Ground state of a quantum graph with one independent loop and six Dirichlet ends

The wires are AB, AC, AD, BE, CH, DF, EH, FG, BO, CO, DO, EO, FO, HO of length 1. On each, the Hamiltonian is −d²/dx². At an end marked O, ψ = 0. At the vertices A to H, ψ is continuous and its outgoing slopes add up to zero. Bound the lowest level λ₁.

Bounds are rounded outwards (lower ones down, upper ones up), and the tabulated energies are rounded up. Gaps come from the printed bounds.

The total length is 14, and cutting FG would isolate a part from O, so rearrangement onto an interval with one free end gives λ₁ ≥ π²/784 ≥ 0.0125.

The torsion function w solves −w″ = 1. Its vertex values, named after the vertices, obey Σ(own − neighbour's)/ℓ = Σℓ/2, summed over a vertex's wires, of lengths ℓ:

6A − 2B − 2C − 2D = 3
−2A + 6B − 2E = 3
−2A + 6C − 2H = 3
−2A + 6D − 2F = 3
−2B + 6E − 2H = 3
−2D + 6F − 2G = 3
−2F + 2G = 1
−2C − 2E + 6H = 3

So (A, B, C, D, E, F, G, H) = (215, 167, 167, 176, 151, 178, 223, 151)/90.

wire | ℓ | w, with x from the first end | maximum | ∫w | ∫w²
AB | 1 | 43/18 − x/30 − x²/2 | 43/18 at A | 2.206 | 4.88957
AC | 1 | 43/18 − x/30 − x²/2 | 43/18 at A | 2.206 | 4.88957
AD | 1 | 43/18 + x/15 − x²/2 | 2.391 at x = 1/15 | 2.256 | 5.10457
BE | 1 | 167/90 + 29x/90 − x²/2 | 1.907 at x = 29/90 | 37/20 | 3.42652
CH | 1 | 167/90 + 29x/90 − x²/2 | 1.907 at x = 29/90 | 37/20 | 3.42652
DF | 1 | 88/45 + 47x/90 − x²/2 | 2.092 at x = 47/90 | 41/20 | 4.20393
EH | 1 | 151/90 + x/2 − x²/2 | 1.803 at x = 1/2 | 1.761 | 3.10290
FG | 1 | 89/45 + x − x²/2 | 2.478 at G | 104/45 | 5.36346
BO | 1 | 167/90 − 61x/45 − x²/2 | 1.856 at B | 1.011 | 1.31066
CO | 1 | 167/90 − 61x/45 − x²/2 | 1.856 at C | 1.011 | 1.31066
DO | 1 | 88/45 − 131x/90 − x²/2 | 88/45 at D | 1.061 | 1.44603
EO | 1 | 151/90 − 53x/45 − x²/2 | 1.678 at E | 0.922 | 1.08646
FO | 1 | 89/45 − 133x/90 − x²/2 | 89/45 at F | 1.072 | 1.47702
HO | 1 | 151/90 − 53x/45 − x²/2 | 1.678 at H | 0.922 | 1.08646

For a positive function, the least value of −w″/w is a lower bound (Barta), so λ₁ ≥ 1/max w ≥ 0.4035. As a trial state, w gives λ₁ ≤ ∫w/∫w² ≈ 22.489/42.124, at most 0.5339.

Grounding one more vertex (ψ = 0 there) gives a lowest level of at most λ₂. The new torsion function peaks at 2 for A, 2.303 for B, 2.303 for C, 13/8 for D, 2.396 for E, 2.052 for F, 2.222 for G and 2.396 for H. With D grounded it has A = 3/2, B = 3/2, C = 3/2, E = 3/2, F = 1, G = 3/2, H = 3/2 and peaks on AB, on AC, on BE, on CH and on EH, so Barta gives λ₂ ≥ 0.615.

With more digits, the energy of w is 22.4889/42.1243 ≈ 0.53387, and its variance is 14/42.1243 − 0.53387² ≈ 0.04733. Temple's bound is 0.53387 − 0.04733/(0.615 − 0.53387), which leaves nothing. Each further step solves −v″ = w and replaces w by v. The table gives its energy and variance, and Temple's bound both with λ₂ ≥ 0.615 and with λ₂ ≥ 0.79, which an exact count of levels proves.

step | upper | variance | lower, with 0.615 | with 0.79 | smaller gap/upper | time so far
1 | 0.5339 | 0.04733 | no bound | 0.3490 | 35% | <1 ms
2 | 0.52581 | 0.00091 | 0.5156 | 0.5223 | 0.67% | 2 ms
3 | 0.524465 | 0.00026 | 0.52159 | 0.52348 | 0.19% | 4 ms
4 | 0.5239542 | 0.000105 | 0.52280 | 0.52355 | 0.077% | 6 ms